Combining N-representability conditions on a budget: one C=C bond and two C–H σ bonds of acrolein with its C2–H7 bond stretched to 2.50 Å

Acrolein (C₃H₄O, SMILES C=CC=O, with its heavy atoms numbered from the left), with its C2–H7 bond stretched from 1.08 to 2.50 Å. Bond lengths in Å: C1–C2 1.33; C1–H6 1.08. We keep 8 electrons in 8 localized RHF/6-31G* orbitals, and freeze the other 22. Filled in the mean field: 1 = σ(C1–C2), 2 = σ(C1–H6), 3 = σ(C2–H7), 4 = π(C1–C2). Empty: 5 = π*(C1–C2), 6 = σ*(C1–H6), 7 = σ*(C2–H7), 8 = σ*(C1–C2).

H = Σ h_pq E_pq + ½ Σ (pq|rs)(E_pq E_rs − δ_qr E_ps), where E_pq = a_p†a_q + b_p†b_q, and a and b annihilate up and down electrons. Our bounds are for this finite model, defined by these rounded integrals, with h_pq = h_qp, (pq|rs) = (qp|rs) = (rs|pq) and all others zero. Repulsion integrals under 15 were replaced by their mean field. All energies are in millihartree.
h11 = −4105, h22 = −3359, h33 = −2353, h44 = −3120, h55 = −2949, h66 = −2446, h77 = −2425, h88 = −2796, h12 = −134, h13 = −25, h16 = −52, h17 = −13, h18 = −68, h23 = −56, h26 = −359, h27 = 39, h28 = −101, h36 = −32, h37 = −597, h38 = 118, h45 = −71, h67 = −49, h68 = −41, h78 = 103
(11|11) = 770, (11|22) = 415, (11|33) = 312, (11|44) = 516, (11|55) = 519, (11|66) = 418, (11|77) = 372, (11|88) = 687, (22|22) = 700, (22|33) = 208, (22|44) = 359, (22|55) = 407, (22|66) = 647, (22|77) = 227, (22|88) = 431, (33|33) = 415, (33|44) = 280, (33|55) = 286, (33|66) = 204, (33|77) = 430, (33|88) = 310, (44|44) = 449, (44|55) = 460, (44|66) = 353, (44|77) = 321, (44|88) = 497, (55|55) = 501, (55|66) = 399, (55|77) = 332, (55|88) = 525, (66|66) = 651, (66|77) = 223, (66|88) = 433, (77|77) = 476, (77|88) = 372, (88|88) = 669
(12|12) = 15, (13|13) = 17, (14|14) = 67, (15|15) = 25, (16|16) = 18, (17|17) = 23, (18|18) = 142, (24|24) = 15, (25|25) = 26, (26|26) = 157, (28|28) = 21, (37|37) = 175, (45|45) = 133, (48|48) = 28, (56|56) = 19, (58|58) = 42, (68|68) = 22, (78|78) = 23
(11|13) = −19, (11|17) = −27, (11|23) = 17, (11|26) = 101, (11|28) = 33, (11|37) = 143, (11|38) = −30, (11|67) = −16, (22|12) = 24, (22|16) = 26, (22|18) = 82, (22|27) = −39, (22|36) = 16, (22|37) = 54, (22|38) = −22, (22|45) = 107, (22|78) = −17, (33|13) = 17, (33|17) = 20, (33|18) = −48, (33|26) = 16, (33|45) = −62, (44|26) = 70, (44|28) = 18, (44|37) = 111, (44|38) = −15, (55|26) = 88, (55|37) = 118, (55|38) = −16, (55|67) = −16, (66|12) = 16, (66|16) = 19, (66|18) = 87, (66|26) = −15, (66|27) = −34, (66|36) = 18, (66|37) = 52, (66|38) = −23, (66|45) = 104, (77|13) = 16, (77|17) = 18, (77|18) = −69, (77|26) = 25, (77|27) = 15, (77|28) = 18, (77|37) = 20, (77|45) = −78, (88|13) = −16, (88|17) = −21, (88|26) = 107, (88|28) = 24, (88|37) = 142, (88|38) = −24, (88|67) = −19
(12|16) = 15, (13|17) = 18, (13|18) = −16, (13|45) = −15, (14|25) = 17, (14|58) = 48, (15|48) = 26, (16|68) = 17, (17|78) = −17, (18|26) = 36, (18|27) = −16, (18|37) = −42, (18|45) = 103, (24|25) = 19, (25|56) = 19, (26|37) = 15, (26|45) = 35, (27|45) = −16, (28|68) = 17, (37|45) = −44, (38|78) = 15

What is the best lower bound on the energy E of the lowest singlet that we can find, if the conditions that we add to P, Q and G may cost 4000 in all? The variational 2-RDM (two-electron reduced density matrix) lower bound, or bootstrap, is a semidefinite program. Its unknowns are the one- and two-body moments (expectation values), and it minimizes ⟨H⟩ under conditions that the true state meets. The moments that it finds, the minimizer, need not be those of any state. They can be taken real, and averaged over spin rotations and the changes of orbitals' signs that leave H unchanged. We start with the sum rules ⟨N⟩ = 8, ⟨E_pq N⟩ = 8⟨E_pq⟩ and ⟨S²⟩ = 0, and with ⟨O†O⟩ ≥ 0 for every O that removes two electrons (the P condition), adds two (Q) or moves one (G).

For orbital 1, say, α1 = a1†a1, β1 = b1†b1, α1′ = 1 − α1, n1 = E11, m1 = 2 − n1, S1 is its spin, and z1, s1 and d1 project on zero, single and double occupation. A configuration lists the number of electrons in each orbital. The upper bound comes from a trial state, here the lowest singlet eigenvector, at −15546.608. Its main configurations, with their weights rounded down, are 22220000 82.1%, 22020020 12.6%, 22202000 2.1%, 20220200 0.61%, 12211001 0.57%, 22002020 0.36%. Numbers are computed in floating point unless they are called proved. Proved bounds are rounded outwards. Unproved energies and gains can be off by 1 in their last digit, as we round them so that they add up. Working uses the printed numbers, an expectation value given without working uses the unrounded moments, and a 0 may be a small number rounded.

P, Q and G give −15557.151, which leaves a gap of 10.543. We show a few of the moments, rounded, in units of 10⁻⁴. We mostly pick ones that differ a lot from the trial state's, or that a test below depends on.
moment | meaning | trial state | minimizer
z1 | σ(C1–C2) empty | 28 | 56
m2m4 | holes in σ(C1–H6) times holes in π(C1–C2) | 26 | 391
m2n5 | holes in σ(C1–H6) times electrons in π*(C1–C2) | 34 | 368
m4n6 | holes in π(C1–C2) times electrons in σ*(C1–H6) | 23 | 348
S1·S4 | spin correlation of σ(C1–C2) and π(C1–C2) | −33 | −48
S1·S5 | spin correlation of σ(C1–C2) and π*(C1–C2) | 17 | 36
E51E84 | electrons from σ(C1–C2) to π*(C1–C2) and from π(C1–C2) to σ*(C1–C2) | 56 | −186
Against the trial state, the minimizer changes the terms of H that move no electrons by +15.66. Among the others, it saves most on moving two electrons from σ(C1–C2) and π(C1–C2) to π*(C1–C2) and σ*(C1–C2) (−3.84), then two electrons from σ(C2–H7) and π(C1–C2) to π*(C1–C2) and σ*(C2–H7) (−3.48), then a pair from σ(C1–H6) to σ*(C1–H6) (−2.95).
With K = n5 + n6 + n7 + n8 electrons excited, ⟨K(K − 1)⟩/⟨K⟩ would be 1 for double excitations alone. It is 1.16 in the trial state and 1.74 in the minimizer, whose excitations come in larger bunches.

Erdahl's T1 condition is ⟨O†O + OO†⟩ ≥ 0 for any sum O of products of three annihilators. The three-body terms cancel. T2 is like T1, but for products of a creator followed by two annihilators. The negative eigenvalues of the whole T1 matrix, over spin orbitals, add up to −4473 in those units, with most weight on products of the orbitals 347 (8%), 256 (7%), 258 (4%) and 178 (3%). Those of T2 add up to −20398, led by 4†25 (2%), 5†37 (2%), 4†26 (2%) and 7†37 (2%).

To find the numbered tests, we scan thousands of simple inequalities at the minimizer, and pick a few that it breaks, favouring short ones with a large estimated gain.

(1) The spin of π*(C1–C2) can couple to σ(C1–C2) only while that holds one electron, and S1·S5 is −¾ in a singlet and ¼ in a triplet. So S1·S5 ≤ ¼ s1.
⟨¼ s1 − S1·S5⟩ = ¼(63) − 36 = −20.25, which is impossible. The trial state gives 3.4. Mixing in 20.25/23.65 ≈ 86% of the trial state would repair it, so alone it can close at most that much of the gap.

(2) The spin of σ(C1–C2) can't pair fully with π(C1–C2) and σ*(C1–C2) at once. They have spin j ≤ 1, and its product with a spin ½ is at least −(j + 1)/2. So S1·(S4 + S8) ≥ −s1.
⟨s1 + S1·S4 + S1·S8⟩ = 63 + (−48) + (−43) = −28, which is impossible. The trial state gives 4.6.

(3) This tests the amplitude for moving an electron from σ*(C1–H6) to σ*(C2–H7) with the T2 operators u = b4†a2a6 and v = b4†a2a7, writing (u,v) for ⟨u†v + vu†⟩.
(u,u) = ⟨α2β4′α6 + α2′β4α6′⟩ = ⟨½ m2 − ¼ m2m4 − ¼ m2n6 + ¼ m4n6 + ⅓ S2·S4 + ⅓ S2·S6 + ⅓ S4·S6⟩ = ½(243) − ¼(391) − ¼(432) + ¼(348) + ⅓(3) + ⅓(−10) + ⅓(−1) ≈ 0.1
(v,v) = ⟨α2β4′α7 + α2′β4α7′⟩ = ⟨½ m2 − ¼ m2m4 − ¼ m2n7 + ¼ m4n7 + ⅓ S2·S4 + ⅓ S2·S7 + ⅓ S4·S7⟩ = ½(243) − ¼(391) − ¼(262) + ¼(540) + ⅓(3) + ⅓(−7) + ⅓(−17) ≈ 86
(u,v) = ⟨−a7†a6α2′ + a7†a6β4′⟩ = ⟨−⅙ E76m2 + ⅓ E76m4 − ⅙ E72E26 − ⅙ E74E46⟩ = −⅙(46) + ⅓(342) − ⅙(−13) − ⅙(162) = 81.5
For O = 2u − v, (O,O) = 4(0.1) + 86 − 4(81.5) ≈ −240, which is impossible. The trial state gives 141.

(4) This tests the amplitude for moving an electron from σ*(C1–H6) to σ*(C2–H7) with the T1 operators u = a2a5a6, v = a2a4a6 and w = a2a5a7.
(u,u) = ⟨α2α5α6 + α2′α5′α6′⟩ = ⟨½ m2 − ¼ m2n5 − ¼ m2n6 + ¼ n5n6 + ⅓ S2·S5 + ⅓ S2·S6 + ⅓ S5·S6⟩ = ½(243) − ¼(368) − ¼(432) + ¼(316) + ⅓(10) + ⅓(−10) + ⅓(−13) ≈ −3.8, which is already impossible
(v,v) = ⟨α2α4α6 + α2′α4′α6′⟩ = ⟨½ n6 + ¼ m2m4 − ¼ m2n6 − ¼ m4n6 + ⅓ S2·S4 + ⅓ S2·S6 + ⅓ S4·S6⟩ = ½(247) + ¼(391) − ¼(432) − ¼(348) + ⅓(3) + ⅓(−10) + ⅓(−1) ≈ 23.6
(w,w) = ⟨α2α5α7 + α2′α5′α7′⟩ = ⟨½ m2 − ¼ m2n5 − ¼ m2n7 + ¼ n5n7 + ⅓ S2·S5 + ⅓ S2·S7 + ⅓ S5·S7⟩ = ½(243) − ¼(368) − ¼(262) + ¼(560) + ⅓(10) + ⅓(−7) + ⅓(−3) = 104
(u,v) = ⟨−a5†a4α2′ + a5†a4α6⟩ = ⟨−⅙ E54m2 + ⅙ E54n6 − ⅙ E52E24 − ⅙ E64E56⟩ = −⅙(17) + ⅙(−14) − ⅙(−16) − ⅙(45) = −10
(u,w) = ⟨−a7†a6α2′ + a7†a6α5⟩ = ⟨−⅙ E76m2 + ⅙ E76n5 − ⅙ E72E26 − ⅙ E56E75⟩ = −⅙(46) + ⅙(332) − ⅙(−13) − ⅙(−131) ≈ 72
(v,w) = ⟨a5†a7†a6a4⟩ = ⟨⅙ E54E76 − ⅙ E74E56⟩ = ⅙(55) − ⅙(−22) ≈ 12.8
For O = 2u + v − w, (O,O) = 4(−3.8) + 23.6 + 104 + 4(−10) − 4(72) − 2(12.8) ≈ −241, which is impossible. The trial state gives 125.

T2′ extends T2 by letting each of its two squares add its own single annihilators, on any of the same orbitals, to O. Braces limit O to some orbitals. Three sets in braces give the orbitals for each of O's three factors. Doublet or quartet limits O to that spin. We can ask that a few orbitals have a positive reduced density matrix, with only the electron numbers and spins that the other orbitals can complete. Its higher moments are new unknowns, shared with any other condition on those orbitals.
A condition's cost is its number of Lagrange multipliers: one for an equation or inequality, and r(r + 1)/2 for each spin block with r rows, which makes 6304 for P, Q and G. Its least eigenvalue is that of its matrix at the current minimizer, in the moments' units, with a row for each distinct product of operators. Its gain is the rise in the bound when we add it and solve again. A density matrix has a row for each allowed state. Higher moments are chosen to make the least eigenvalue as large as possible, even where kept conditions share them.
These are the candidates, each tried on its own. Some come from the tests. The others are of types drawn at random, with any orbitals picked from many choices for a large estimated gain, at this minimizer or at the one with another candidate added.
condition | cost | least eigenvalue | gain
(a) (1) alone | 1 | – | 0.165
(b) T1 on {2}{4,5}{6,7} | 46 | −60 | 0.804
(c) T2′ on {1,7,8} | 606 | −30 | 0.345
(d) T1 on {2,4,5,6,7} | 875 | −66 | 1.526
(e) quartet T2 on {1,2,4,5,6,7,8}†{2,5,6}{4,5,6} | 903 | −43 | 0.691
(f) density matrix of {2,4,6,7} | 945 | −2.2 | 1.837
(g) quartet T1 | 1596 | −64 | 2.397
(h) T2′ on {1,2,3,7,8}†{1,3}{3,7,8} | 2470 | −41 | 1.221

Do the gains add? We try some pairs.
conditions | cost | sum of their gains | gain together
(a) and (d) | 876 | 1.691 | 1.709
(a) and (f) | 946 | 2.002 | 2.046
(a) and (g) | 1597 | 2.562 | 2.584
(a) and (h) | 2471 | 1.386 | 1.315
(c) and (e) | 1509 | 1.036 | 1.086
(c) and (f) | 1551 | 2.182 | 2.237
(c) and (g) | 2202 | 2.742 | 2.877
(c) and (h) | 3076 | 1.566 | 1.272
(d) and (e) | 1778 | 2.217 | 1.597
(d) and (f) | 1820 | 3.363 | 2.087
(e) and (g) | 2499 | 3.088 | 2.918
(g) and (h) | 4066 | 3.618 | 3.055
Of these pairs, (d) and (f) overlap most, by 1.276. (c) and (g) help each other most, by 0.135.

These are all the combinations that fit the budget and leave no room for another candidate.
conditions | cost | sum of their gains | gain together
(a), (b), (c), (d), (e) and (f) | 3376 | 5.368 | 2.637
(a), (b), (c), (d) and (g) | 3124 | 5.237 | 3.858
(a), (b), (c), (d) and (h) | 3998 | 4.061 | 2.822
(a), (b), (c), (e) and (g) | 3152 | 4.402 | 3.463
(a), (b), (c), (f) and (g) | 3194 | 5.548 | 4.197
(a), (b), (d), (e) and (g) | 3421 | 5.583 | 3.648
(a), (b), (d), (f) and (g) | 3463 | 6.729 | 4.024
(a), (b), (e), (f) and (g) | 3491 | 5.894 | 3.939
(a), (b), (e) and (h) | 3420 | 2.881 | 2.286
(a), (b), (f) and (h) | 3462 | 4.027 | 3.391
(a), (c), (d), (e) and (g) | 3981 | 5.124 | 3.897
(a), (c), (e) and (h) | 3980 | 2.422 | 2.054
We keep (a), (b), (c), (f) and (g). Adding up the separate gains would have chosen (a), (b), (d), (f) and (g), and lost 0.173.

The gap is now 6.346. What is still wrong with the minimizer?
moment | meaning | trial state | minimizer
m4n5 | holes in π(C1–C2) times electrons in π*(C1–C2) | 1146 | 1289
m4n7 | holes in π(C1–C2) times electrons in σ*(C2–H7) | 205 | 429
n5n7 | electrons in π*(C1–C2) times electrons in σ*(C2–H7) | 206 | 429
S4·S8 | spin correlation of π(C1–C2) and σ*(C1–C2) | 17 | 25
E73E54 | electrons from σ(C2–H7) to σ*(C2–H7) and from π(C1–C2) to π*(C1–C2) | 818 | 1205
Against the trial state, the minimizer changes the terms of H that move no electrons by +11.18. Among the others, it saves most on moving two electrons from σ(C2–H7) and π(C1–C2) to π*(C1–C2) and σ*(C2–H7) (−3.41), then a pair from σ(C1–C2) to σ*(C1–C2) (−1.84), then two electrons from σ(C1–C2) and π(C1–C2) to π*(C1–C2) and σ*(C1–C2) (−1.78).
⟨K(K − 1)⟩/⟨K⟩ is 1.48, against 1.16 in the trial state.

The negative eigenvalues of T1 add up to −1280, led by 347 (5%), 236 (4%), 455 (4%) and 357 (4%). Those of T2 add up to −7594, led by 3†37 (2%), 7†37 (2%), 7†38 (2%) and 5†37 (2%).

(5) This tests the amplitude for moving a pair from π*(C1–C2) to σ*(C1–C2) with the T1 operators u = a4a5b5, v = a2a4b8 and w = a4a8b8.
(u,u) = ⟨α4α5β5 + α4′α5′β5′⟩ = ⟨½ m4 + d5 − ½ m4n5⟩ = ½(710) + 283 − ½(1289) = −6.5, which is already impossible
(v,v) = ⟨α2α4β8 + α2′α4′β8′⟩ = ⟨½ n8 + ¼ m2m4 − ¼ m2n8 − ¼ m4n8 + ⅓ S2·S4 − ⅓ S2·S8 − ⅓ S4·S8⟩ = ½(168) + ¼(102) − ¼(119) − ¼(130) + ⅓(0) − ⅓(0) − ⅓(25) ≈ 39
(w,w) = ⟨α4α8β8 + α4′α8′β8′⟩ = ⟨½ m4 + d8 − ½ m4n8⟩ = ½(710) + 44 − ½(130) = 334
(u,v) = ⟨−a5†b5†b8a2⟩ = ⟨−½ E52E58⟩ = −½(20) = −10
(u,w) = ⟨a8†b8†b5a5⟩ = ⟨½ E85²⟩ = ½(73) = 36.5
(v,w) = ⟨a8†a2α4′ − a8†a2β8⟩ = ⟨−½ E82n8 + ⅙ E82m4 + ⅙ E84E42⟩ = −½(−4) + ⅙(76) + ⅙(17) = 17.5
For O = 8u + 2v − w, (O,O) = 64(−6.5) + 4(39) + 334 + 32(−10) − 16(36.5) − 4(17.5) = −900, which is impossible. The trial state gives 364.

(6) The spin of π(C1–C2) can couple to σ*(C1–C2) only while that holds one electron. So S4·S8 ≤ ¼ s8.
⟨¼ s8 − S4·S8⟩ = ¼(81) − 25 = −4.75, which is impossible. The trial state gives 5.6.

Leaving out each addition in turn would lose 0.068, 0.099, 0.310, 1.032 and 1.700. For comparison, P, Q and G would leave 3.809 with all of T1 at a cost of 15792, or 0.372 with all of T2′ at a cost of 164856.

For the conditions that we kept, the Lagrange multipliers write H as a constant plus terms with nonnegative expectation values (a sum-of-squares certificate, too long to print). Rounding them and the trial state, checking in exact arithmetic and rounding the result outwards proves −15552.955 ≤ E ≤ −15546.608.
Evaluating the certificate in the trial state shows where the remaining gap is, rounded so as to add up: 0.497 in P, 0.557 in Q, 3.544 in G, 0.036 in (1), 0.052 in T1 on {2}{4,5}{6,7}, 0.383 in T2′ on {1,7,8}, 0.386 in the density matrix of {2,4,6,7} and 0.891 in quartet T1.